Two-electron density-matrix bounds for CHOBr, (8e, 8o)

The model geometry is planar Cs, with these bond lengths in Å: C–O 1.18; C–Br 1.94; C–H 1.11. Angles: Br–C–O 124°, H–C–O 127°. H is the Coulomb Hamiltonian of 8 electrons in the 8 natural orbitals of a ¹A′ CASSCF/cc-pVDZ solution, with 21 inner orbitals (16 a′, 5 a″) kept full. This finite model is defined by its integrals in double precision, and its lower bounds say nothing about the continuum.

Orbitals (Cs labels; main atomic weights):
1 (a′): σ(C–O, C–H); O 2p 42%, C 2s 33%
2 (a′): σ(C–O, C–H); C 2p 44%, H 1s 27%
3 (a′): σ(C–Br); Br 4p 54%, C 2p 32%
4 (a″): π(C–O); O 2p 63%, C 2p 36%
5 (a″): π*(C–O); C 2p 59%, O 2p 35%
6 (a′): σ*(C–Br); Br 4p 32%, C 2s 32%, C 2p 16%
7 (a′): σ*(C–O, C–Br, C–H); C 2p 32%, H 1s 21%, C 2s 15%, non-valence 10%
8 (a′): σ*(C–O, C–H); C 2p 42%, H 1s 26%, non-valence 10%

The determinant Φ with occupations |22220000⟩ lies at −2685.6891 hartree. E is H's lowest singlet eigenvalue, in millihartree (mEh) from there, and −E will be called the correlation energy. How closely does each positivity condition bound E, and what does it forbid?

Energy bounds are rounded outwards (lower ones down, upper ones up). The gaps and percentages that follow come from the printed numbers, and are rounded down where marked ≥.

⟨H⟩ is linear in the one- and two-electron density matrices (the moments), so its minimum under conditions that every state obeys is a lower bound, here certified in interval arithmetic. The minimizing moments are called the optimum. With annihilators a, occupations n = a†a and their total N, ⟨B†B⟩ ≥ 0 for any linear combination B of monomials aa (D), a†a† (Q) or a†a (G). For aaa (T1) or a†aa (T2), the three-electron terms cancel in ⟨B†B + BB†⟩ ≥ 0. The moments are spin-invariant, and obey the sum rules ⟨X(N − 8)⟩ = ⟨XS_z⟩ = 0 for X = 1 or a†a. So the 8 electrons form 10 singlet and 18 triplet pairs, as do the 8 holes. The 616 distinct moments fill blocks of these sizes.
operators | A′ | A″
D, Q, spin 0 | 24 | 12
D, Q, spin 1 | 16 | 12
G, spin 0 | 40 | 24
G, spin 1 | 40 | 24
T1, spin 1/2 | 94 | 74
T1, spin 3/2 | 26 | 30
T2, spin 1/2 | 288 | 224
T2, spin 3/2 | 120 | 104

H couples Φ by V = 184 mEh to a function with occupations |22202000⟩ that lies Δ = 960 above it, so those two alone reach about Δ/2 − √(V² + Δ²/4) = −34. Full CI (924 ¹A′ functions) gives a state Ψ with the leading weights |22220000⟩ 0.935, |22202000⟩ 0.023, |22020200⟩ 0.0084, |21211001⟩ 0.0036, |12211010⟩ 0.0029, |11220011⟩ 0.0028 and occupations 1.982, 1.977, 1.971, 1.937, 0.064, 0.031, 0.019, 0.019. Ψ proves E ≤ −117.787 and is numerically exact, so a lower bound's gap to that is its own slack. Among cheaper upper bounds, CISD (87 functions) gives −111.6, CISDT (299 functions) gives −112.4 and CISDTQ (625 functions) gives −117.619.

In the ladder, Pauli caps each spin orbital at one electron. An eigenvalue is the least value of a condition's mean square over B with coefficients of norm 1, and the last column has those below −10⁻⁵ of the next two conditions, at each optimum.
conditions | E ≥ | gap | gap over −E | seconds | eigenvalues
D | −4739 | 4621.213 | 3923% | 0.1 | Q −3.0, G −12
D+Pauli | −3331 | 3213.213 | 2728% | 0.1 | Q −1.0, G −5.9
DQ | −593 | 475.213 | 403% | 0.2 | G −1.4, T1 −0.20
DG | −136.03 | 18.243 | 15% | 0.2 | Q −0.034, T1 −0.031
DQG | −132.69 | 14.903 | 13% | 0.2 | T1 −0.0078, T2 −0.012
DQG+T1 | −121.70 | 3.913 | 3.3% | 0.6 | T2 −0.0021
DQG+T2 | −118.195 | 0.408 | 0.35% | 4.0 | –
DQG+T1+T2 | −118.195 | 0.408 | 0.35% | 5.3 | –

D alone lets orbital 1 [σ(C–O, C–H)] hold 3.49 electrons, and Pauli closes 30% of the D gap.

The D+Pauli optimum violates Q, for example on orbitals 1, 2 [σ(C–O, C–H)]. Take B₁ = a†₂↑a†₂↓ and B₂ = a†₁↑a†₁↓.
rounded mean of | Ψ | D+Pauli
B₁†B₁ = (1−n₂↑)(1−n₂↓) = 1 − n₂↑ − n₂↓ + n₂↑n₂↓ | 0.005 | 1.129
B₂†B₂ = (1−n₁↑)(1−n₁↓) = 1 − n₁↑ − n₁↓ + n₁↑n₁↓ | 0.003 | 1.034
B₁†B₂ = a₂↓a₂↑a†₁↑a†₁↓ = a†₁↑a†₁↓a₂↓a₂↑ | 0.003 | −2.012
In the last column the cross term's size exceeds the Cauchy–Schwarz limit √(1.129×1.034) = 1.080. For B = B₁ + B₂, ⟨B†B⟩ = 1.129 + 1.034 − 2×2.012 = −1.861, against 0.014 in Ψ. In all, Q closes 85% of the D+Pauli gap. Imposing this 2×2 block alone gives E ≥ −3026, or 11% of the gain from Q. All of Q on these 2 orbitals gives E ≥ −2708, or 23% of that gain.

The DQ optimum violates G, for example on orbitals 2 [σ(C–O, C–H)], 4 [π(C–O)], 5 [π*(C–O)] and 8 [σ*(C–O, C–H)]. Take B₁ = a†₅↑a₄↑, B₂ = a†₄↓a₅↓ and B₃ = a†₂↑a₈↑.
rounded mean of | Ψ | DQ
B₁†B₁ = n₄↑(1−n₅↑) = n₄↑ − n₄↑n₅↑ | 0.967 | 0.921
B₂†B₂ = (1−n₄↓)n₅↓ = n₅↓ − n₄↓n₅↓ | 0.030 | 0.079
B₃†B₃ = (1−n₂↑)n₈↑ = n₈↑ − n₂↑n₈↑ | 0.007 | 0.077
B₁†B₂ = a†₄↑a₅↑a†₄↓a₅↓ = a†₄↑a†₄↓a₅↓a₅↑ | −0.153 | −0.307
B₁†B₃ = a†₄↑a₅↑a†₂↑a₈↑ = −a†₂↑a†₄↑a₈↑a₅↑ | 0.022 | 0.287
B₂†B₃ = a†₅↓a₄↓a†₂↑a₈↑ = −a†₂↑a†₅↓a₈↑a₄↓ | −0.006 | −0.001
For B = B₁ + 2B₂ − 2B₃, the last column gives ⟨B†B⟩ = 0.921 + 4×0.079 + 4×0.077 − 4×0.307 − 4×0.287 + 8×0.001 = −0.823, against 0.463 in Ψ. In all, G closes 97% of the DQ gap. Imposing this 3×3 block alone gives E ≥ −573, or 4.3% of the gain from G. All of G on these 4 orbitals gives E ≥ −520, or 16% of that gain.

The DG optimum violates Q, for example on orbitals 3 [σ(C–Br)], 4 [π(C–O)] and 5 [π*(C–O)]. Take B₁ = a†₅↑a†₅↓, B₂ = a†₄↑a†₄↓ and B₃ = a†₃↑a†₃↓.
rounded mean of | Ψ | DG
B₁†B₁ = (1−n₅↑)(1−n₅↓) = 1 − n₅↑ − n₅↓ + n₅↑n₅↓ | 0.961 | 0.961
B₂†B₂ = (1−n₄↑)(1−n₄↓) = 1 − n₄↑ − n₄↓ + n₄↑n₄↓ | 0.025 | 0.026
B₃†B₃ = (1−n₃↑)(1−n₃↓) = 1 − n₃↑ − n₃↓ + n₃↑n₃↓ | 0.012 | 0.014
B₁†B₂ = a₅↓a₅↑a†₄↑a†₄↓ = a†₄↑a†₄↓a₅↓a₅↑ | −0.153 | −0.163
B₁†B₃ = a₅↓a₅↑a†₃↑a†₃↓ = a†₃↑a†₃↓a₅↓a₅↑ | −0.007 | −0.029
B₂†B₃ = a₄↓a₄↑a†₃↑a†₃↓ = a†₃↑a†₃↓a₄↓a₄↑ | 0.002 | −0.011
For B = B₁ + 4B₂ + 3B₃, the last column gives ⟨B†B⟩ = 0.961 + 16×0.026 + 9×0.014 − 8×0.163 − 6×0.029 − 24×0.011 = −0.239, against 0.251 in Ψ. In all, Q closes 18% of the DG gap. Imposing this 3×3 block alone gives E ≥ −135.86, or 5.1% of the gain from Q. All of Q on these 3 orbitals gives E ≥ −135.86, or 5.1% of that gain.

The DQG optimum violates T1, for example on orbitals 1 [σ(C–O, C–H)], 3 [σ(C–Br)], 4 [π(C–O)] and 5 [π*(C–O)]. Take B₁ = a₅↑a₄↑a₃↑ and B₂ = a₅↑a₄↑a₁↑ (braces are anticommutators).
rounded mean of | Ψ | DQG
{B₁†, B₁} = n₃↑n₄↑n₅↑ + (1−n₃↑)(1−n₄↑)(1−n₅↑) = 1 − n₃↑ − n₄↑ − n₅↑ + n₃↑n₄↑ + n₃↑n₅↑ + n₄↑n₅↑ | 0.0013 | −0.0001
{B₂†, B₂} = n₁↑n₄↑n₅↑ + (1−n₁↑)(1−n₄↑)(1−n₅↑) | 0.0006 | −0.0004
{B₁†, B₂} = [n₄↑n₅↑ − (1−n₄↑)(1−n₅↑)]a†₃↑a₁↑ = −(1 − n₄↑ − n₅↑)a†₃↑a₁↑ | 0.0004 | 0.0016
The last column's −0.0004 for B₂ is already impossible, and the cross term makes it worse. For B = B₁ − B₂, ⟨B†B + BB†⟩ = −0.0001 − 0.0004 − 2×0.0016 = −0.0037, against 0.0011 in Ψ. In all, T1 closes 74% of the DQG gap. Imposing this 2×2 block alone gives E ≥ −132.54, or 1.4% of the gain from T1. All of T1 on these 4 orbitals gives E ≥ −132.24, or 4.1% of that gain.

The DQG optimum violates T2, for example on orbitals 1 [σ(C–O, C–H)], 4 [π(C–O)] and 7 [σ*(C–O, C–Br, C–H)]. Take B₁ = a†₁↓a₇↓a₄↑ and B₂ = a†₄↓a₇↓a₁↑.
rounded mean of | Ψ | DQG
{B₁†, B₁} = (1−n₁↓)n₄↑n₇↓ + n₁↓(1−n₄↑)(1−n₇↓) = n₁↓ − n₁↓n₄↑ − n₁↓n₇↓ + n₄↑n₇↓ | 0.0310 | 0.0353
{B₂†, B₂} = n₁↑(1−n₄↓)n₇↓ + (1−n₁↑)n₄↓(1−n₇↓) | 0.0047 | −0.0001
{B₁†, B₂} = −[n₇↓ + (1−n₇↓)]a†₄↑a†₄↓a₁↓a₁↑ = −a†₄↑a†₄↓a₁↓a₁↑ | −0.0036 | −0.0059
The last column's −0.0001 for B₂ is already impossible, and the cross term makes it worse. For B = B₁ + 4B₂, ⟨B†B + BB†⟩ = 0.0353 − 16×0.0001 − 8×0.0059 = −0.0135, against 0.0774 in Ψ. In all, T2 closes 97% of the DQG gap. Imposing this 2×2 block alone gains next to nothing. All of T2 on these 3 orbitals gives E ≥ −132.66, or 0.2% of the gain from T2.

T2 closes 90% of the DQG+T1 gap. Its eigenvalue −0.0021 at that optimum belongs to B = 0.53 n₅↑a₄↑ + 0.35 n₅↓a₄↑ − 0.28 n₄↓a₄↑ + 0.21 n₈↓a₄↑ − 0.21 a†₄↓a₅↓a₅↑ + …

The optima's moments, here and above, are uncertified. In this selection, n with no arrow counts both spins, and S is an orbital's spin.
rounded mean of | Ψ | DQG+T1+T2 | DQG+T1 | DQG | DQ
n₁ | 1.982 | 1.982 | 1.980 | 1.976 | 1.842
n₂ | 1.977 | 1.977 | 1.975 | 1.975 | 1.842
n₃ | 1.971 | 1.971 | 1.969 | 1.966 | 1.841
n₄ | 1.937 | 1.936 | 1.934 | 1.927 | 1.841
n₅ | 0.064 | 0.064 | 0.067 | 0.073 | 0.159
n₆ | 0.031 | 0.032 | 0.035 | 0.036 | 0.159
n₇ | 0.019 | 0.020 | 0.020 | 0.024 | 0.158
n₈ | 0.019 | 0.019 | 0.019 | 0.022 | 0.158
a†₅↑a†₅↓a₄↓a₄↑ | −0.153 | −0.153 | −0.155 | −0.159 | −0.307
a†₆↑a†₆↓a₃↓a₃↑ | −0.093 | −0.093 | −0.097 | −0.103 | −0.171
a†₈↑a†₈↓a₂↓a₂↑ | −0.048 | −0.049 | −0.051 | −0.058 | −0.282
S₄·S₅ | −0.007 | −0.007 | −0.007 | −0.006 | −0.003
S₂·S₈ | −0.004 | −0.004 | −0.005 | −0.005 | −0.002

So −118.195 ≤ E ≤ −117.787. CISD provably holds at least 111.6/132.69 ≥ 84.1% of the correlation energy by DQG, and 111.6/118.195 ≥ 94.4% by DQG+T1+T2.